Overlapping pair projectors on a graph of six sites and eight bonds

Each site has d states, and Pᵢⱼ projects two sites on the pair state (i,j) = Σₖ|kk⟩/√d. Enclose the lowest eigenvalue E₀ of
  (a) H = −3P₁₂ − P₁₃ − 3P₂₃ − 4P₂₄ − 4P₃₄ − 3P₄₅ − 3P₄₆ − 3P₅₆, with d = 3
  (b) H = −4P₁₂ − 4P₁₃ − 3P₂₃ − 3P₂₄ − 3P₃₄ − 4P₄₅ − 4P₄₆ − 3P₅₆, with d = 5
  (c) H = −P₁₂ − P₁₃ − 2P₂₃ − 2P₂₄ − 2P₃₄ − P₄₅ − P₄₆ − 2P₅₆, with d = 5

Bounds, including intermediate ones, are rounded outwards (lower ones down, upper ones up). Percentages come from the rounded numbers as printed.

(a) Giving each term its own lowest eigenvalue, E₀ ≥ −24. Two projectors that share a site obey PP′P = P/d², so their ranges overlap by 1/d. Divide each bond's coupling into weights w for its two ends. Around one site, Σ wP is then at most the top eigenvalue of the Gram matrix with diagonal w and other entries √(ww′)/d. That matrix is diagonal plus rank one, so a number λ, no less than any w, is at least that eigenvalue if Σ w/(dλ − (d − 1)w) ≤ 1. Split −H into the left sides of
  3P₁₂ + 2P₂₃ + 2P₂₄ ≤ 4, as 3/6 + 2/8 + 2/8 = 1
  P₁₃ + P₂₃ + P₃₄ ≤ 5/3, as 1/3 + 1/3 + 1/3 = 1
  2P₂₄ + 3P₃₄ + 2P₄₅ + 2P₄₆ ≤ 4.6, as 2/9.8 + 3/7.8 + 2/9.8 + 2/9.8 ≤ 0.9969
  P₄₅ + (3/2)P₅₆ ≤ 1.73, as 1/3.19 + 1.5/2.19 ≤ 0.9985
  P₄₆ + (3/2)P₅₆ ≤ 1.73, as 1/3.19 + 1.5/2.19 ≤ 0.9985
So E₀ ≥ −2059/150 ≥ −13.7267.

For an upper bound, take 4a + 2b + c with a = (1,2)(3,4)(5,6), b = (1,3)(2,4)(5,6), c = (1,2)(3,5)(4,6). Two such products, drawn together, form loops, and overlap by d^(loops − pairs). Pᵢⱼ multiplies that by 1 if i and j are an odd number of steps apart on a loop, by 1/d if an even number, and by 1/d² if on different loops. So
  ⟨a|H|a⟩ = −(10 + 14/9) = −104/9
  ⟨a|b⟩ = 1/3, ⟨a|H|b⟩ = −(1/3)(15 + 3/3 + 6/9) = −50/9
  ⟨a|c⟩ = 1/3, ⟨a|H|c⟩ = −(1/3)(13 + 3/3 + 8/9) = −134/27
  ⟨b|H|b⟩ = −(8 + 16/9) = −88/9
  ⟨b|c⟩ = 1/9, ⟨b|H|c⟩ = −(1/9)(18 + 6/3) = −20/9
  ⟨c|H|c⟩ = −(6 + 18/9) = −8
and ⟨H⟩ = [16·(−104/9) + 16·(−50/9) + 8·(−134/27) + 4·(−88/9) + 4·(−20/9) − 8]/[16 + 16·(1/3) + 8·(1/3) + 4 + 4·(1/9) + 1] = −9976/795 ≤ −12.5484.

Hence −13.7267 ≤ E₀ ≤ −12.5484, a gap of 12% of the trial energy's depth below the spectrum's mean (at −8/3). Numerically (uncertified) E₀ ≈ −13.0134, so the lower bound has 61% of the slack.

(b) Term by term, E₀ ≥ −28. Split −H into the left sides of
  (5/2)P₁₂ + (5/2)P₁₃ ≤ 3, as 2.5/5 + 2.5/5 = 1
  (3/2)P₁₂ + (3/2)P₂₃ + P₂₄ ≤ 1.93, as 1.5/3.65 + 1.5/3.65 + 1/5.65 ≤ 0.9990
  (3/2)P₁₃ + (3/2)P₂₃ + P₃₄ ≤ 1.93, as 1.5/3.65 + 1.5/3.65 + 1/5.65 ≤ 0.9990
  2P₂₄ + 2P₃₄ + (5/2)P₄₅ + (5/2)P₄₆ ≤ 3.65, as 2/10.25 + 2/10.25 + 2.5/8.25 + 2.5/8.25 ≤ 0.9964
  (3/2)P₄₅ + (3/2)P₅₆ ≤ 1.8, as 1.5/3 + 1.5/3 = 1
  (3/2)P₄₆ + (3/2)P₅₆ ≤ 1.8, as 1.5/3 + 1.5/3 = 1
So E₀ ≥ −14.11.

For an upper bound, take a + b with a = (1,2)(3,4)(5,6), b = (1,3)(2,4)(5,6). So
  ⟨a|H|a⟩ = −(10 + 18/25) = −268/25
  ⟨a|b⟩ = 1/5, ⟨a|H|b⟩ = −(1/5)(17 + 3/5 + 8/25) = −448/125
  ⟨b|H|b⟩ = −(10 + 18/25) = −268/25
and ⟨H⟩ = [−268/25 + 2·(−448/125) − 268/25]/[1 + 2·(1/5) + 1] = −11.92.

Hence −14.11 ≤ E₀ ≤ −11.92, a gap of 20% of the trial energy's depth below the spectrum's mean (at −28/25).

(c) Term by term, E₀ ≥ −12. Split −H into the left sides of
  P₁₂ + P₂₃ + P₂₄ ≤ 1.4, as 1/3 + 1/3 + 1/3 = 1
  P₁₃ + P₂₃ + P₃₄ ≤ 1.4, as 1/3 + 1/3 + 1/3 = 1
  P₂₄ + P₃₄ + (1/2)P₄₅ + (1/2)P₄₆ ≤ 1.32, as 1/2.6 + 1/2.6 + 0.5/4.6 + 0.5/4.6 ≤ 0.9867
  (1/2)P₄₅ + P₅₆ ≤ 1.04, as 0.5/3.2 + 1/1.2 ≤ 0.9896
  (1/2)P₄₆ + P₅₆ ≤ 1.04, as 0.5/3.2 + 1/1.2 ≤ 0.9896
So E₀ ≥ −31/5 = −6.2.

For an upper bound, take 2a + 2b + c with a = (1,2)(3,4)(5,6), b = (1,3)(2,4)(5,6), c = (1,4)(2,3)(5,6). So
  ⟨a|H|a⟩ = −(5 + 7/25) = −132/25
  ⟨a|b⟩ = 1/5, ⟨a|H|b⟩ = −(1/5)(8 + 2/5 + 2/25) = −212/125
  ⟨a|c⟩ = 1/5, ⟨a|H|c⟩ = −(1/5)(7 + 3/5 + 2/25) = −192/125
  ⟨b|H|b⟩ = −(5 + 7/25) = −132/25
  ⟨b|c⟩ = 1/5, ⟨b|H|c⟩ = −(1/5)(7 + 3/5 + 2/25) = −192/125
  ⟨c|H|c⟩ = −(4 + 8/25) = −108/25
and ⟨H⟩ = [4·(−132/25) + 8·(−212/125) + 4·(−192/125) + 4·(−132/25) + 4·(−192/125) − 108/25]/[4 + 8·(1/5) + 4·(1/5) + 4 + 4·(1/5) + 1] = −9052/1525 ≤ −5.9357.

Hence −6.2 ≤ E₀ ≤ −5.9357, a gap of 4.8% of the trial energy's depth below the spectrum's mean (at −12/25).